Diffusion coefficient of an exclusion process whose hops depend on four neighbours

Each site of an infinite chain is empty (0) or holds a particle (1). Strings of adjacent sites change at these rates:
001000 ⇌ 000100: 1 both ways
001001 ⇌ 000101: 5 both ways
001010 ⇌ 000110: 3 both ways
001011 ⇌ 000111: 1 both ways
011000 ⇌ 010100: 3 both ways
011001 ⇌ 010101: 1 both ways
011010 ⇌ 010110: 1 both ways
101000 ⇌ 100100: 5 both ways
101001 ⇌ 100101: 1 both ways
101010 ⇌ 100110: 1 both ways
111000 ⇌ 110100: 1 both ways
In equilibrium the sites are independent, and 0, 1 have probabilities 1/2, 1/2. Particles are conserved, so there is no gap: if nothing else is conserved, hydrodynamics predicts that a wave of small wave number k relaxes at the rate Dk². Bound the Green–Kubo coefficient D.

Bounds are rounded outwards (lower ones down, upper ones up). Percentages come from the printed bounds, and the one after “at least” is rounded down.

The density is 1/2, and the particle number's variance per site is χ = 1/4. By the Varadhan–Spohn formula, Dχ is the infimum of ΣPc(d + δG)². The sum is over the forward moves, of probability P, rate c and particle displacement d, and δG is the change in any weighted count G of local patterns. G = 0 gives Dχ ≤ (1/64) + (1/64)(5) + (1/64)(3) + (1/64) + (1/64)(3) + (1/64) + (1/64) + (1/64)(5) + (1/64) + (1/64) + (1/64) = 23/64, so D ≤ 23/16.

Upper bounds. Let N count a pattern, with * for any site. Scaling one count optimally removes b²/A, where b = ΣPc·d·δG and A = ΣPc·δG². For G = N(1*111) − N(111*1), the flux Pc splits by (d, δG) as (1, −1): 3/128, (1, 0): 289/1024, (1, 1): 27/512, (1, 2): 1/1024. The distinct gains from a pattern of up to 5 sites that contains no 0, alone or less its mirror image:
G | b | A | D ≤
N(1*11) | 1/64 | 13/128 | 1.428
N(1**11) | −1/256 | 37/256 | 1.438
N(1*111) | 1/64 | 5/128 | 1.413
N(1*11) − N(11*1) | 1/32 | 7/32 | 1.420
N(1**11) − N(11**1) | −1/128 | 83/512 | 1.436
N(1*111) − N(111*1) | 1/32 | 41/512 | 1.389
Together, N(1*111) − N(111*1), N(1**11) − N(11**1) and N(1*11) − N(11*1) have A = [[41,16,40], [16,83,−24], [40,−24,112]]/512 and b = (1/32, −1/128, 1/32). The weights −A⁻¹b = (−0.552, 0.182, 0.0932) remove b·A⁻¹b, and give D ≤ 1.375.

Lower bounds. Take other reversible rates a, of either sign, on the same moves, such that forward minus backward rates in a window equal h(window less its last site) − h(window less its first). Then ΣPa·δG = 0 for every G, and Cauchy–Schwarz gives Dχ ≥ (ΣPad)²/Σ(Pa²/c).
With each rule padded to 6 sites, take a = 3 for 001000→000100, 2 for 001001→000101, 1 for 001010→000110, 1 for 001011→000111, 1 for 011000→010100, 2 for 101000→100100, 1 for 101001→100101, 1 for 111000→110100, and otherwise 0. Then h = 3[**1**] − [**1*1] − 2[**11*] + [**111] + [*1**1] + [*1*1*] − [*1*11] − 2[*11**] + [*111*] + [1**1*] − [1*1**] − [11*1*] + [111**], where brackets test a pattern. So Dχ ≥ (3/16)²/(107/480), and D ≥ 135/214.

Optimizing over all patterns, or all such rates, within a window:
sites | independent choices of a | D ≥ | D ≤ | seconds
2 | – | – | 1.438 | <0.01
3 | – | – | 1.438 | <0.01
4 | – | – | 1.420 | <0.01
5 | – | – | 1.375 | 0.01
6 | 1 | 0.6308 | 1.194 | 0.03
7 | – | – | 1.177 | 0.08
8 | 3 | 0.7470 | 1.160 | 0.5
10 | 14 | 0.8774 | – | 1

So 0.8774 ≤ D ≤ 1.160, a width of 24% of the upper bound. The uncorrelated estimate G = 0 is too high by at least 23%. With the same rates at other densities (a on 8 sites, G on 7):
density | bound from G = 0 | D ≥ | D ≤
1/10 | 1.872 | 1.086 | 1.755
1/4 | 2.215 | 1.099 | 1.914
3/4 | 0.4024 | 0.2223 | 0.2938
9/10 | 0.06310 | 0.03408 | 0.03857